The order of the levels of a sum of inverse powers

In the continuum in three dimensions, H = −∇² + V(r) (ħ = 1, mass ½), with V(r) = −2/r − 0.25/r^(3/2). A level's label starts with its number of radial nodes plus ℓ + 1. In what order do the lowest levels come, and how short a proof does each step have?

Bounds are rounded outwards (lower ones down, upper ones up), and each staircase's heights away from the curve that it bounds, sometimes with an extra margin. Gaps between levels come from the printed numbers.

At a fixed energy ε, w = √r times the radial function obeys w″ = Qw in the variable ln r, with Q = (ℓ + ½)² + r²(V − ε). By Sturm's theorem its zeros count the sector's levels below ε, and raising Q can only remove zeros. So a staircase above Q can prove that one level is below ε, and a staircase below Q that the next is above. The table lists consecutive levels from a validated integration, with the running number of states, not counting spin. It then gives the gap to the next level, between the middles of their intervals and relative to the lower one's binding energy, a separating ε, and the fewest steps found for the two staircases, with at most 60 each and round radii.

level | E between | states | gap | ε | steps
1s | −1.379 and −1.378 | 1 | 78% | −0.6 | 5 + 4
2s | −0.3047 and −0.3046 | 2 | 5.6% | – | none found
2p | −0.2876 and −0.2875 | 5 | 55% | −0.21 | 6 + 7
3s | −0.12865 and −0.12864 | 6 | 3.9% | – | none found
3p | −0.12366 and −0.12365 | 9 | 1.7% | – | none found
3d | −0.12153 and −0.12152 | 14 | 42% | −0.1 | 7 + 9
4s | −0.07032 and −0.07031 | 15 | 3.0% | – | none found
4p | −0.068234 and −0.068233 | 18 | 1.3% | – | none found
4d | −0.067322 and −0.067321 | 23 | – | – | –

On a step of height ±k², let a be k times its length in ln r. Then y = w′/w becomes k(y + k tanh a)/(k + y tanh a) for +k², and k(y − k tan a)/(k + y tan a) for −k². A finite first step starts w at y = k, and the last step adds a zero if it's entered with y < −k. A wall is an infinitely high step, which starts w at zero or ends the count. Each row gives the radius where a step ends, its height (proved in interval arithmetic), a, the new y and the zeros so far. The proof itself uses unrounded a and y.

For 1s < −0.6, Q = 0.25 − 0.25√r − 2r + 0.6r², and a staircase above Q must give at least one zero:
r | height | a | y | zeros
0.29 | 0.26 | – | 0.5099 | 0
0.69 | −0.41 | 0.5550 | 0.07557 | 0
2.8 | −1.05 | 1.435 | −4.828 | 0
5.5 | 6.82 | 1.763 | 3.184 | 1
∞ | wall | – | – | 1

For 2s > −0.6, Q = 0.25 − 0.25√r − 2r + 0.6r², and a staircase below Q must give at most one zero:
r | height | a | y | zeros
0.081 | 0.02 | – | 0.1414 | 0
0.34 | −0.51 | 1.024 | −0.7792 | 0
4.4 | −1.75 | 3.387 | −1.303 | 1
∞ | 2.54 | – | k ≈ 1.594 | 1

For 2p < −0.21, Q = 2.25 − 0.25√r − 2r + 0.21r², and a staircase above Q must give at least one zero:
r | height | a | y | zeros
1.15 | 2.26 | – | 1.503 | 0
1.95 | −0.04 | 0.1056 | 0.8249 | 0
2.9 | −1.2 | 0.4348 | 0.2342 | 0
6.9 | −2.2 | 1.286 | −3.136 | 0
11.5 | 6.18 | 1.270 | 13.14 | 1
∞ | wall | – | – | 1

For 3s > −0.21, Q = 0.25 − 0.25√r − 2r + 0.21r², and a staircase below Q must give at most two zeros:
r | height | a | y | zeros
0.067 | 0.05 | – | 0.2236 | 0
0.23 | −0.32 | 0.6977 | −0.1883 | 0
0.55 | −0.98 | 0.8631 | −1.730 | 0
2.15 | −3.45 | 2.532 | −0.2627 | 1
9.1 | −5.07 | 3.249 | −0.5112 | 2
12 | −1.32 | 0.3178 | −1.042 | 2
∞ | 5.62 | – | k ≈ 2.371 | 2

For 3d < −0.1, Q = 6.25 − 0.25√r − 2r + 0.1r², and a staircase above Q must give at least one zero:
r | height | a | y | zeros
3.2 | 6.26 | – | 2.502 | 0
5.1 | 0.43 | 0.3056 | 1.265 | 0
6.9 | −1.91 | 0.4178 | 0.4634 | 0
13.5 | −3.44 | 1.245 | −2.888 | 0
17 | 0.12 | 0.07986 | −8.525 | 0
26 | 20.58 | 1.927 | 5.212 | 1
∞ | wall | – | – | 1

For 4s > −0.1, Q = 0.05(5 − 5√r − 40r + 2r²), and a staircase below Q must give at most three zeros:
r | height | a | y | zeros
0.047 | 0.1 | – | 0.3162 | 0
0.17 | −0.2 | 0.5750 | 0.01813 | 0
0.34 | −0.6 | 0.5369 | −0.4369 | 0
0.64 | −1.2 | 0.6929 | −2.013 | 0
2.05 | −3.8 | 2.269 | 0.1385 | 1
3.2 | −5.6 | 1.054 | −3.648 | 1
17.5 | −10.6 | 5.532 | −0.2960 | 3
23 | −5.2 | 0.6232 | −2.134 | 3
∞ | 5.9 | – | k ≈ 2.429 | 3